Bound states of a waveguide junction with three leads

· · ← A · · B C D
· · · E · F G · ↓
· H I J K L · · ·
· M · N O P · · ·
← Q · · · · · · ·

The lettered columns are 4, 3, 5, 3, 3, 4, 5 and 5 wide, and the rows, from the top, 5, 5, 3, 4 and 5 high. Each arrow continues its row or column to infinity. With hard walls, bound the eigenvalues λₙ of −∇² below the continuum.

Bounds are rounded outwards (lower ones down, upper ones up). Gaps and binding energies come from the printed numbers.

The leads are 5 wide, so the continuum's edge is π²/25 = 0.3947842. Hersch's method gives each shared border its own number p, and adds p∫ψ² over that border to the energy on one side and −p∫ψ² on the other, which changes nothing in total. Each piece then separates into intervals with these Robin coefficients at their ends (∞ at walls), and λ₁ is at least the lowest piece's level. The table gives each interval's two coefficients and its ground state, with rounded constants and coordinates measured within the piece, and adds up the exact levels, each rounded down.

piece | x ends: ground state | y ends: ground state | level ≥
A | (0.41, ∞): sin(0.460(5−x)) | (−0.16, ∞): sin(0.152(5−y)) | 0.211 + 0.023 = 0.234
B | (∞, 0.4): sin(0.550x) | (−0.3, ∞): sinh(0.258(5−y)) | 0.302 − 0.067 = 0.235
C | (−0.4, 0.16): cosh(0.406(5−x) + 0.42) | (∞, ∞): sin(πy/5) | −0.165 + 0.394 = 0.229
D | (−0.16, ∞): sin(0.152(5−x)) | (0.41, ∞): sin(0.460(5−y)) | 0.023 + 0.211 = 0.234
E | (∞, ∞): sin(πx/5) | (−0.4, 0.16): cosh(0.406(5−y) + 0.42) | 0.394 − 0.165 = 0.229
F | (∞, 0.19): sin(0.622x) | (−0.41, ∞): sinh(0.394(5−y)) | 0.387 − 0.156 = 0.231
G | (−0.19, ∞): sin(0.207(4−x)) | (∞, 0.3): sin(0.435y) | 0.042 + 0.189 = 0.231
H | (∞, −0.59): sinh(0.579x) | (0.61, ∞): sin(0.751(3−y)) | −0.335 + 0.563 = 0.228
I | (0.59, −0.92): cosh(0.922x + 0.76) | (∞, ∞): sin(πy/3) | −0.850 + 1.096 = 0.246
J | (0.92, 0.16): sin(0.334x + 0.35) | (0.06, 0.4): cos(0.344y − 0.17) | 0.111 + 0.118 = 0.229
K | (−0.16, 0.14): cosh(0.172(3−x) + 1.1) | (−0.02, ∞): sin(0.511(3−y)) | −0.030 + 0.260 = 0.230
L | (−0.14, ∞): sin(0.415(3−x)) | (−0.07, 0.41): sin(0.250(3−y) + 0.55) | 0.172 + 0.062 = 0.234
M | (∞, ∞): sin(πx/4) | (0.31, −0.61): cosh(0.613y + 0.56) | 0.616 − 0.376 = 0.240
N | (∞, 0.02): sin(0.326x) | (∞, −0.06): sin(0.350y) | 0.106 + 0.122 = 0.228
O | (−0.02, 0.29): cos(0.256x + 0.078) | (∞, 0.02): sin(0.405y) | 0.065 + 0.164 = 0.229
P | (−0.29, ∞): sin(0.205(3−x)) | (∞, 0.07): sin(0.433y) | 0.042 + 0.187 = 0.229
Q | (0.41, ∞): sin(0.552(4−x)) | (∞, −0.31): sinh(0.272y) | 0.305 − 0.074 = 0.231

The leads at A, D and Q, with p = −0.41, have π²/25 − 0.41² ≥ 0.226. So λ₁ ≥ 0.226.

Cutting off a lead 1.5 widths down with a Robin wall of coefficient κ leaves a tail that costs at least its threshold minus κ². So λₙ is at least the smaller of that and the cut region's n-th level, which finite elements bound by Lehmann–Goerisch. The same functions, with tails that decay at the rate κ, give upper bounds. Binding is the edge minus the upper bound.

n | κ | lower | upper | binding/edge | gap/binding
1 | 0.3837 | 0.247474 | 0.247477 | 37.3% | 0.0020%
2 | 0.1711 | 0.365459 | 0.365471 | 7.43% | 0.041%
3 | 0.1628 | 0.368248 | 0.368259 | 6.72% | 0.041%

Neumann cuts at the arrows' tails leave level 4 at or above 0.4180, so exactly three levels lie below the edge. The maps give the trial probabilities in percent (uncertified), with the sign of ψ, or ± where both signs matter.

n = 1, with under 1% in the leads:
 ·  · <1  ·  · <1 <1 <1
 ·  ·  5  · <1 <1  ·  ·
<1 <1 28 14  3  ·  ·  ·
<1  · 25 21  4  ·  ·  ·
<1  ·  ·  ·  ·  ·  ·  ·

n = 2, with 26% in the leads:
  ·   ·  <1   ·   ·  +5 +24 +44
  ·   ·  <1   ·  <1  +1   ·   ·
 <1  <1  <1  <1  <1   ·   ·   ·
 <1   ·  <1  <1  <1   ·   ·   ·
 <1   ·   ·   ·   ·   ·   ·   ·

n = 3, with 29% in the leads:
  ·   · +45   ·   ·  <1  <1  <1
  ·   · +20   ·  <1  <1   ·   ·
 <1  <1  +1  −1  −1   ·   ·   ·
 <1   ·  <1  −2  −1   ·   ·   ·
 <1   ·   ·   ·   ·   ·   ·   ·